Certified bond orders and spin correlations of [10]annulene in the Hubbard model

The molecule is C₁₀H₁₀, with the SMILES C1=CC=CC=CC=CC=C1. Its 10 carbons, numbered in that order, have one π orbital each, and the 10 bonds are 1–2–…–10 and 1–10. The Hamiltonian is H = −t Σ hᵢⱼ + U Σ nᵢ↑nᵢ↓, where hᵢⱼ = Σσ (c†ᵢσ cⱼσ + h.c.) hops along a bond. Here t = 1 and U = 1.5, so energies are in units of t.

Consider the lowest state of this finite lattice model with 10 π electrons and total spin S = Sᶻ = 0, or the equal mixture if there are several. We bound its expectation values of four local operators X, such as h₁₂, n₁↑n₁↓ and S₁·S₂. A bond's order is ⟨hᵢⱼ⟩/2.

Bounds are rounded outwards (lower ones down, upper ones up). Ratios and percentages come from the printed numbers.

The Hückel levels are ±2, ±1.618 (twice) and ±0.618 (twice), so 10 free electrons close a shell below a gap of 1.236. A Lanczos vector of spin 0 over 63,504 determinants shows that the lowest singlet has ⟨H⟩ ≤ −9.5802, against −9.1942 for the best determinant found, a correlation energy of 0.3860. So that singlet's ⟨X⟩ lies between the least and greatest values over all moments that obey its ceiling on ⟨H⟩, make ⟨A†B⟩ a positive semidefinite matrix, and have ⟨A†Z⟩ = 0 for Z = Σnᵢ − 10 and the total Sᶻ and S⁺. They are also invariant under spin rotations, particle–hole conjugation and the 20 permutations of the atoms that preserve H. A and B run over 1, cᵢσ, nᵢ, nᵢ↑nᵢ↓, cᵢ↑cᵢ↓ and the spins Sᵢ and the families below, together with adjoints, spin-rotated images and i ↔ j.

level | added | moments | ⟨H⟩ ≥ | room under the ceiling | room/correlation energy | seconds for all X
1 | nᵢ↓cᵢ↑ on the 10 atoms | 29 | −9.8551 | 0.2749 | 71% | 0.4
2 | Sᶻᵢcⱼ↑ + S⁻ᵢcⱼ↓ on the 10 bonds; Sᶻᵢcₖ↑ + S⁻ᵢcₖ↓ on the 10 pairs i, k two bonds apart | 68 | −9.6790 | 0.0988 | 26% | 0.6
3 | c†c and cc on all 45 pairs (the D, Q and G conditions); nᵢcⱼ↑ on the 10 bonds; c†ⱼ↓cᵢ↑cᵢ↓ on the 10 bonds; the spin-½ parts of c†cc, one factor per atom, on the 10 connected triples | 343 | −9.6019 | 0.0217 | 5.6% | 7.2
4 | stationarity conditions, ⟨[H, A†B]⟩ = 0, true of any eigenstate, for A and B of the form cᵢ↑ or nᵢ↓cᵢ↑ | 343 | −9.6018 | 0.0216 | 5.6% | 6.3

Each end of each interval on ⟨X⟩ has its own verified certificate.

X | free electrons | level 1 | level 2 | level 3 | level 4 | symmetry-averaged trial state
h₁₂ | 1.294 | [1.137, 1.287] | [1.195, 1.281] | [1.2294, 1.2692] | [1.2428, 1.2600] | 1.2547
n₁↑n₁↓ | 0.250 | [0.119, 0.220] | [0.158, 0.215] | [0.1809, 0.2075] | [0.1898, 0.2014] | 0.1978
S₁·S₂ | −0.157 | [−0.58, 0.47] | [−0.267, −0.178] | [−0.2317, −0.1968] | [−0.2246, −0.2010] | −0.2089
S₁·S₃ | 0.000 | [−0.47, 0.58] | [−0.026, 0.083] | [0.0126, 0.0443] | [0.0132, 0.0423] | 0.0248

Level 1 proves that the interaction lowers ⟨n₁↑n₁↓⟩. Level 2 proves that the interaction lowers ⟨S₁·S₂⟩. Level 3 proves that the spins on atoms 1 and 3 are ferromagnetically correlated. Stationarity narrows the intervals by 8% for S₁·S₃ up to 57% for h₁₂.

A worse trial state raises the ceiling. At level 3 the interval for h₁₂ then grows like this:

ceiling raised by | room | interval | width/√room
0 | 0.0217 | [1.2294, 1.2692] | 0.27
0.02 | 0.0417 | [1.2197, 1.2747] | 0.27
0.07 | 0.0917 | [1.2012, 1.2827] | 0.27
0.3 | 0.3217 | [1.1419, 1.2940] | 0.27

From the first row to the third, the width goes as the room to the power 0.50, near the ½ expected if the least energy at fixed ⟨X⟩ is quadratic in ⟨X⟩.